Three strictly correlated electrons in a dot of 13 squares

In the continuous plane, the density ρ is constant on unit squares, listed with their lowest corners: A (0,0) 0.2, B (1,0) 0.3, C (2,0) 0.4, D (3,0) 0.4, E (3,1) 0.2, F (1,2) 0.1, G (2,2) 0.1, H (3,2) 0.1, J (0,3) 0.3, K (1,3) 0.3, L (2,3) 0.2, M (1,4) 0.3, P (1,5) 0.1. Pairs at distance d repel with w = 1/d. V is the least mean repulsion of any plan, a joint distribution of the 3 positions with density ρ.

Bounds on V are rounded outwards (lower ones down, upper ones up). Gaps come from the printed numbers.

With ∫rρ = (6.1, 6.4) and ∫r²ρ = 37.60000, the mean d² of a pair is at most (37.60000 − 78.17/3) ≈ 11.5433, which would need a fixed centre of mass. As w is falling and convex in d², V ≥ 0.882.

A plan on cell centres becomes a continuous one, with the same distances, when all particles slide together across their cells. This one gives V ≤ 1.024:
probability | cells | d² | repulsion, rounded
0.2 | ADK | 9, 10, 13 | 0.333 + 0.316 + 0.277 = 0.926
0.1 | BDK | 4, 9, 13 | 0.500 + 0.333 + 0.277 = 1.110
0.2 | BEM | 5, 16, 13 | 0.447 + 0.250 + 0.277 = 0.974
0.1 | CGM | 4, 17, 5 | 0.500 + 0.243 + 0.447 = 1.190
0.1 | CHJ | 5, 13, 10 | 0.447 + 0.277 + 0.316 = 1.040
0.2 | CJL | 13, 9, 4 | 0.277 + 0.333 + 0.500 = 1.110
0.1 | DFP | 8, 29, 9 | 0.354 + 0.186 + 0.333 = 0.873

For a lower bound, take any plan and round each coordinate up or down at random, independently and without bias, to a mesh of spacing h. That adds a variance of h²/6 on average, so if w″ ≤ κ the repulsion rises by at most κh²/6 for each pair and axis, or κh² in all. Lowering 1/d to (3c² − d²)/(2c³) for d < c makes κ = 2/c³. Whatever the plan, each cell's weight goes equally to its corners, giving node occupations m. So for any potential u on the nodes, the rounded plan costs at least the mesh bound, Σmu + min(repulsion − Σu), minimized over all their configurations. For h = 1 and c = 3, with an optimal u rounded:
y = 0, x = 0, 1, 2, 3, 4: m = 0.05, 0.125, 0.175, 0.2, 0.1; u = 0.107, 0.201, 0.249, 0.224, 0.144
y = 1, x = 0, 1, 2, 3, 4: m = 0.05, 0.125, 0.175, 0.25, 0.15; u = 0.172, 0.294, 0.357, 0.331, 0.215
y = 2, x = 1, 2, 3, 4: m = 0.025, 0.05, 0.1, 0.075; u = 0.347, 0.406, 0.366, 0.217
y = 3, x = 0, 1, 2, 3, 4: m = 0.075, 0.175, 0.175, 0.1, 0.025; u = 0.196, 0.323, 0.373, 0.328, 0.201
y = 4, x = 0, 1, 2, 3: m = 0.075, 0.225, 0.2, 0.05; u = 0.126, 0.233, 0.264, 0.227
y = 5, x = 1, 2: m = 0.1, 0.1; u = 0.105, 0.132
y = 6, x = 1, 2: m = 0.025, 0.025; u = 0, 0.014
Rounded down, Σmu is 0.7623 and the minimum is 0.1529, with particles at (1, 0), (4, 1) and (1, 4).

Finer meshes, with upper bounds from sliding plans across cells of side h (the best of which stands for V in gap/V), give
h | nodes | c | mesh bound | κh², rounded up | V ≥ | V ≤ | gap/V | time
1 | 27 | 3 | 0.915 | 0.075 | 0.840 | 1.024 | 19% | 0.03 s
1/2 | 79 | 2.6 | 0.961 | 0.029 | 0.932 | 0.995 | 6.4% | 0.1 s
1/3 | 157 | 2.5 | 0.969 | 0.015 | 0.954 | 0.988 | 3.5% | 0.5 s
1/4 | 261 | 2.5 | 0.9712 | 0.0080 | 0.9632 | 0.9849 | 2.2% | 2 s
1/6 | 547 | 2.4 | 0.9758 | 0.0041 | 0.9717 | 0.9829 | 1.1% | 17 s

Averages over the finest plan (uncertified):
one electron in | the others' centre | nearest neighbour
A, around (0.5, 0.5) | (2.6, 2.3) | 2.9
B, around (1.5, 0.5) | (2.5, 2.5) | 2.4
C, around (2.5, 0.5) | (1.7, 3.4) | 2.7
D, around (3.5, 0.5) | (1.4, 2.6) | 2.7
E, around (3.5, 1.5) | (1.3, 2.1) | 2.5
F, around (1.5, 2.5) | (2.4, 2.7) | 2.5
G, around (2.5, 2.5) | (1.8, 2.3) | 2.4
H, around (3.5, 2.5) | (1.5, 1.9) | 2.5
J, around (0.5, 3.5) | (2.7, 1.7) | 2.7
K, around (1.5, 3.5) | (2.3, 1.1) | 3.0
L, around (2.5, 3.5) | (1.5, 1.7) | 2.6
M, around (1.5, 4.5) | (2.4, 1.0) | 3.1
P, around (1.5, 5.5) | (2.2, 1.8) | 2.6